Is there a gap in a qubit chain with the move 011 ↔ 110?

Each site of an infinite chain has the states |0⟩, |1⟩, and H = Σhᵢ, where hᵢ acts on 3 consecutive sites as P₁ + 2P₂, with orthogonal projectors on
P₁: 3|011⟩ − |110⟩
P₂: the span of |001⟩, |100⟩
Bound Δ, the infimum of the positive spectrum over all finite defects and domain walls between zero-energy states.

All bounds are rounded outwards (lower ones down, upper ones up). The percentage width comes from the printed bounds, as does the percentage after “at least”, which is rounded down.

The moves conserve the count N(1). Up to period 3, the repeating patterns on which no term acts are 0, 1 and 01.

Upper bounds. H maps a finite defect in such patterns only to other shapes and positions of it, and any positive level among these is at least Δ (z is the Bloch phase per step, tried at ±1). A search of hundreds of defects for low levels gave these examples:
- …000 11 000… only hops, in steps of 1. On it 10H = 50 − 3z − 3z⁻¹. At z = 1 this is 22/5.
- …000 1 000… cannot move. On it H = 4.
- …111 0 111… only hops, in steps of 2. On it 10H = 10 − 3z − 3z⁻¹. At z = 1 this is 2/5.

On 4 sites, h₁+h₂ splits the strings on which it acts into connected classes:
0001 (and 3 more with this spectrum): 2
0011 0110 1100: [[29,−3,0], [−3,10,−3], [0,−3,21]]/10, characteristic polynomial 100x³ − 600x² + 1091x − 564, eigenvalues 0.882, 2.17, 2.95
0111 1101 (and 1 more with this spectrum): [[9,−3], [−3,1]]/10, eigenvalues 0, 1
1001: 4

On 5 sites, h₁+h₂+h₃ has these classes:
00001 (and 5 more with this spectrum): 2
00011 00110 01100 11000: [[29,−3,0,0], [−3,30,−3,0], [0,−3,30,−3], [0,0,−3,21]]/10, characteristic polynomial (x − 2)(x − 3)(50x² − 300x + 441), eigenvalues 2, (30 − 3√2)/10, 3, (30 + 3√2)/10
00100 (and 3 more with this spectrum): 4
00111 01101 11001: [[29,−3,0], [−3,10,−3], [0,−3,41]]/10, characteristic polynomial 100x³ − 800x² + 1871x − 1126, eigenvalues 0.926, 2.94, 4.13
01011 01110 11010 (and 1 more with this spectrum): [[9,−3,0], [−3,10,−3], [0,−3,1]]/10, eigenvalues 0, 7/10, 13/10
10011 10110 11100: [[49,−3,0], [−3,10,−3], [0,−3,21]]/10, characteristic polynomial 100x³ − 800x² + 1711x − 966, eigenvalues 0.902, 2.17, 4.92
10111 11101: [[9,−3], [−3,1]]/10, eigenvalues 0, 1

A short certificate, checked exactly, is M = 0.8{h₁,h₂} + 0.2{h₂,h₃} + {h₁,h₃} + ΣᵢΣ_P aᵢ(P) g(P) Pᵢ ≥ 0, where h = Σg(P) P:
projector | g | a₁, a₂, a₃ | g − Σa
P₁ | 1 | 0.3, 0.01, 0.32 | 0.37
P₂ | 2 | 0.1, 0.6, 0.93 | 0.37
The anticommutators have total weight 1 at each distance up to 2, as in H², and farther terms commute and have products ≥ 0. So the translates of M add up to at most H² − 0.37H, and Δ ≥ 0.37. On each class of connected states on which a term acts, M is
00001 (and 1 more with this spectrum): 93/50
00010 (and 1 more with this spectrum): 6/5
00011 00110 01100 11000: [[2208,−870,18,0], [−870,3557,−825,72], [18,−825,5955,−1194], [0,72,−1194,1550]]/1000, eigenvalues 1.24, 1.76, 3.77, 6.50
00100 (and 1 more with this spectrum): 503/50
00101 (and 1 more with this spectrum): 1/5
00111 01101 11001: [[3089,−699,72], [−699,415,−1194], [72,−1194,5410]]/1000, eigenvalues 0.000337, 3.21, 5.70
01001: 233/50
01011 01110 11010 (and 1 more with this spectrum): [[144,−183,45], [−183,241,−60], [45,−60,15]]/500, characteristic polynomial x(50000x² − 40000x + 273), eigenvalues 0, 0.00688, 0.793
10010: 39/5
10011 10110 11100: [[12408,−870,18], [−870,77,−129], [18,−129,1941]]/1000, eigenvalues 0.00752, 1.95, 12.5
10111 11101: [[9,−3], [−3,1]]/1000, eigenvalues 0, 1/100

Lower bounds. Let εₘ be the least nonzero level of m consecutive terms with open ends. Terms more than 2 apart commute, so their products are ≥ 0, and ‖h‖ ≤ 2. Squaring the block and adding its translates, as Knabe did, then gives Δ ≥ (mεₘ − 2² × 2)/(m − 2), which no length below makes positive. More flexibly, a semidefinite program makes Σᵢⱼhᵢhⱼ/(m − |i − j|) − γΣhᵢ/m + Y⊗1 − 1⊗Y ≥ 0 on the block, where Y acts on the excited states of m − 1 terms, within each class of strings that they connect. Over all translates Y cancels and only distant products are missing, so H² ≥ γH and Δ ≥ γ.
m | largest matrix | εₘ ≥ | in the class of | unknowns in Y | γ | seconds
3 | 4 | 7/10 | 01011 | 13 | 0.399999 | 0.07
4 | 6 | 0.6611 | 001111 | – | not run | 0.02
5 | 10 | 0.5757 | 0101011 | – | not run | 0.02
6 | 15 | 0.5581 | 00111111 | – | not run | 0.06
7 | 21 | 0.5145 | 010101011 | – | not run | 0.1
8 | 35 | 0.5052 | 0011111111 | – | not run | 0.2
9 | 56 | 0.4803 | 01010101011 | – | not run | 0.4

What mattered at m = 3. Each version of that inequality is limited by a worst block state (uncertified), whose products at distance 0, 1, … add up to about the best γ, in units of its energy. With Y = 0 it has 50, ≈0, 50% of its energy on successive terms (averaged over degenerate states), whereas Y forces equal shares.
version | % of its energy in the leading parts of h | products by distance | γ
Y = 0 | P₁: 100 | 1.0000, ≈0, −0.9000 | 0.0999
full | P₁: 100 | 1.000, ≈0, −0.600 | 0.399999

So 0.399999 ≤ Δ ≤ 2/5, a width of under 0.001% of the upper bound. The level ε₉ exceeds Δ by at least 20%.